Density-matrix bounds for the bromomethyl cation (H₂CBr⁺) as the C–Br bond stretches, (10e, 9o)

The model geometry is planar C2v, with these bond lengths in Å: C–Br 1.74; each C–H 1.10. Angle: H1–C–H2 121°. From there C–Br is set to r = 1.5, 1.74, 2.1, 2.5, 3 and 3.5 Å, the pieces moving rigidly. At each point H is the Coulomb Hamiltonian of 10 electrons in the 9 natural orbitals of a ¹A₁ CASSCF/cc-pVDZ solution, with 16 inner orbitals (9 a₁, 1 a₂, 3 b₁, 3 b₂) kept full. This finite model is defined by its integrals in double precision, and its lower bounds say nothing about the continuum.

Orbitals at 1.74 Å (C2v labels; main atomic weights):
1 (b₂): Br 4p
2 (a₁): σ(C–H); C 2s 49%, H 1s 37%
3 (b₂): σ(C–H); C 2p 61%, H 1s 38%
4 (a₁): σ(C–Br); Br 4p 53%, C 2p 37%
5 (b₁): π(C–Br); Br 4p 73%, C 2p 26%
6 (b₁): π*(C–Br); C 2p 71%, Br 4p 26%
7 (a₁): σ*(C–Br); Br 4p 42%, C 2p 29%
8 (b₂): σ*(C–H); H 1s 59%, C 2p 35%
9 (a₁): σ*(C–H); H 1s 56%, C 2s 23%

E(r) is H's lowest singlet eigenvalue, in millihartree (mEh) from −2611.054 hartree. The correlation energy will mean its depth below the restricted Hartree–Fock solution of H that is reached from Φ, the closed-shell determinant of these orbitals with most weight in that state. How do the lower bounds hold up along this path, and do MP2 or coupled cluster fall below them?

Energy bounds are rounded outwards (lower ones down, upper ones up), and MP2, CCSD and CCSD(T) energies towards E. The bounds' gaps, and the percentages that follow, come from the printed numbers.

⟨H⟩ is linear in the one- and two-electron density matrices (the moments), so its minimum under conditions that every state obeys is a lower bound, here certified in interval arithmetic. The minimizing moments are called the optimum. With annihilators a, occupations n = a†a and their total N, ⟨B†B⟩ ≥ 0 for any linear combination B of monomials aa (D), a†a† (Q) or a†a (G). For aaa (T1) or a†aa (T2), the three-electron terms cancel in ⟨B†B + BB†⟩ ≥ 0. The moments are spin-invariant, and obey the sum rules ⟨X(N − 10)⟩ = ⟨XS_z⟩ = 0 for X = 1 or a†a.

Full CI gives the trial state Ψ (¹A₁), which is numerically exact, so the gaps below are the lower bounds' own slack.
r | natural occupations | weight of Φ | correlation energy | E ≤
1.5 Å | 2.00 1.98 1.98 1.98 1.95 0.05 0.02 0.02 0.02 | 0.95 | 93.1 | −34.182
1.74 Å | 2.00 1.98 1.98 1.96 1.94 0.06 0.04 0.02 0.02 | 0.93 | 99.9 | −102.823
2.1 Å | 2.00 1.98 1.98 1.93 1.92 0.09 0.08 0.02 0.02 | 0.90 | 108 | −64.276
2.5 Å | 2.00 1.98 1.98 1.91 1.85 0.16 0.10 0.02 0.02 | 0.86 | 112 | 3.19
3 Å | 2.00 1.98 1.97 1.96 1.66 0.34 0.05 0.02 0.02 | 0.79 | 130 | 56.92
3.5 Å | 2.00 2.00 1.98 1.97 1.37 0.63 0.02 0.02 0.02 | 0.67 | 165 | 76.67

Lower bounds, with each gap as a share of the correlation energy:
r | DQ | DQG | DQG+T1 | DQG+T1+T2
1.5 Å | −520 (522%) | −49.63 (17%) | −39.29 (5.5%) | −34.536 (0.38%)
1.74 Å | −650 (548%) | −120.17 (17%) | −108.80 (6.0%) | −103.391 (0.57%)
2.1 Å | −749 (634%) | −85.4 (20%) | −72.73 (7.8%) | −65.775 (1.4%)
2.5 Å | −823 (738%) | −23.9 (24%) | −10.25 (12%) | −0.93 (3.7%)
3 Å | −889 (728%) | 24.9 (25%) | 38.39 (14%) | 49.65 (5.6%)
3.5 Å | −963 (630%) | 40.6 (22%) | 57.58 (12%) | 66.84 (6.0%)
mean seconds | 0.1 | 0.2 | 0.5 | 3.9

Next is the DQG optimum, uncertified. An eigenvalue is the least value of a condition's mean square over B with coefficients of norm 1 (– if above −10⁻⁵). At 3 Å and 3.5 Å another singlet is so close that the optimum may resemble a mixture of states.
r | DQG gap | largest difference from Ψ's occupations | T1 eigenvalue | T2 eigenvalue | gap closed by T1
1.5 Å | 15.448 | 0.012 | −0.0075 | −0.012 | 67%
1.74 Å | 17.347 | 0.014 | −0.0090 | −0.014 | 66%
2.1 Å | 21.124 | 0.023 | −0.012 | −0.017 | 60%
2.5 Å | 27.09 | 0.062 | −0.016 | −0.025 | 50%
3 Å | 32.02 | 0.18 | −0.026 | −0.038 | 42%
3.5 Å | 36.07 | 0.29 | −0.038 | −0.054 | 47%

At 1.74 Å, Ψ has the leading weights |222220000⟩ 0.932, |222202000⟩ 0.019, |222111100⟩ 0.015 (digits are occupations of that point's natural orbitals, in order). The DQG optimum violates T1, for example on orbitals 2 [σ(C–H)], 6 [π*(C–Br)] and 9 [σ*(C–H)]. For B = a₉↑a₆↑a₂↑ (braces are anticommutators), {B†, B} = n₂↑n₆↑n₉↑ + (1−n₂↑)(1−n₆↑)(1−n₉↑) = 1 − n₂↑ − n₆↑ − n₉↑ + n₂↑n₆↑ + n₂↑n₉↑ + n₆↑n₉↑ has the mean 0.002 in Ψ, but −0.002 in that optimum. Alone, this inequality gives E ≥ −120.03, closing 0.8% of the gap.

That optimum also violates T2, for example on orbitals 2, 3 [σ(C–H)], 5 [π(C–Br)], 6 [π*(C–Br)] and 9 [σ*(C–H)]. Take B₁ = a†₃↓a₉↑a₅↑ and B₂ = a†₃↓a₆↑a₂↑.
rounded mean of | Ψ | DQG
{B₁†, B₁} = (1−n₃↓)n₅↑n₉↑ + n₃↓(1−n₅↑)(1−n₉↑) = n₃↓ − n₃↓n₅↑ − n₃↓n₉↑ + n₅↑n₉↑ | 0.0328 | 0.0384
{B₂†, B₂} = n₂↑(1−n₃↓)n₆↑ + (1−n₂↑)n₃↓(1−n₆↑) | 0.0052 | −0.0006
{B₁†, B₂} = [(1−n₃↓) + n₃↓]a†₅↑a†₉↑a₆↑a₂↑ = a†₅↑a†₉↑a₆↑a₂↑ | 0.0069 | 0.0094
The last column's −0.0006 for B₂ is already impossible, and the cross term makes it worse. For B = B₁ − 3B₂, ⟨B†B + BB†⟩ = 0.0384 − 9×0.0006 − 6×0.0094 = −0.0234, against 0.0382 in Ψ. Alone, this 2×2 block gives E ≥ −120.12, closing 0.3% of the gap.

At 3.5 Å, where the DQG gap is largest in mEh, Ψ has the leading weights |222220000⟩ 0.668, |222202000⟩ 0.302, |221120101⟩ 0.0040. The DQG optimum violates T1, for example on orbitals 4 [σ(C–H)], 8 [C 2pπ] and 9 [σ*(C–H)]. For B = a₉↑a₈↑a₄↑, {B†, B} = n₄↑n₈↑n₉↑ + (1−n₄↑)(1−n₈↑)(1−n₉↑) = 1 − n₄↑ − n₈↑ − n₉↑ + n₄↑n₈↑ + n₄↑n₉↑ + n₈↑n₉↑ has the mean 0.002 in Ψ, but −0.010 in that optimum. Alone, this inequality gives E ≥ 42.0, closing 3.9% of the gap.

That optimum also violates T2, for example on orbitals 2 [Br 4pπ], 3 [σ(C–H)] and 7 [σ*(C–H)]. For B = a†₂↓a₇↑a₃↑, {B†, B} = (1−n₂↓)n₃↑n₇↑ + n₂↓(1−n₃↑)(1−n₇↑) = n₂↓ − n₂↓n₃↑ − n₂↓n₇↑ + n₃↑n₇↑ has the mean 0.004 in Ψ, but −0.005 in that optimum. Alone, this inequality gains next to nothing.

MP2, CCSD (iterated from the CISD amplitudes) and CCSD(T) are floating-point values for the same H, on the restricted Hartree–Fock solution that Φ relaxes to. A ? means that the printed bounds do not decide. Unmarked values lie above E.
r | HOMO–LUMO gap (hartree) | MP2 | CCSD | CCSD(T)
1.5 Å | 0.56 | −17.8 | −32.99 | −33.87
1.74 Å | 0.51 | −83.2 | −100.4 | −102.37
2.1 Å | 0.45 | −33.7 | −59.4 | −63.29
2.5 Å | 0.42 | 43.6 | 7.5 | 5.2
3 Å | 0.34 | 103.4 | 59.9 | 58.23
3.5 Å | 0.24 | 137.5 | 79.9 | 75.21 ?
None of the values shown falls below a lower bound.

One point's lower bound and another's upper bound enclose E(3.5 Å) − E(1.74 Å), which the trial energies put at 179.493.
conditions | at least | at most | width over that
DQG | 40.6 − (−102.823) = 143.423 | 76.67 − (−120.17) = 196.84 | 30%
DQG+T1 | 57.58 − (−102.823) = 160.403 | 76.67 − (−108.80) = 185.47 | 14%
DQG+T1+T2 | 66.84 − (−102.823) = 169.663 | 76.67 − (−103.391) = 180.061 | 5.8%
DQG proves that 1.74 Å is the lowest of these points in this orbital space, whereas DQ cannot rule out 1.5 Å, 2.1 Å, 2.5 Å, 3 Å or 3.5 Å.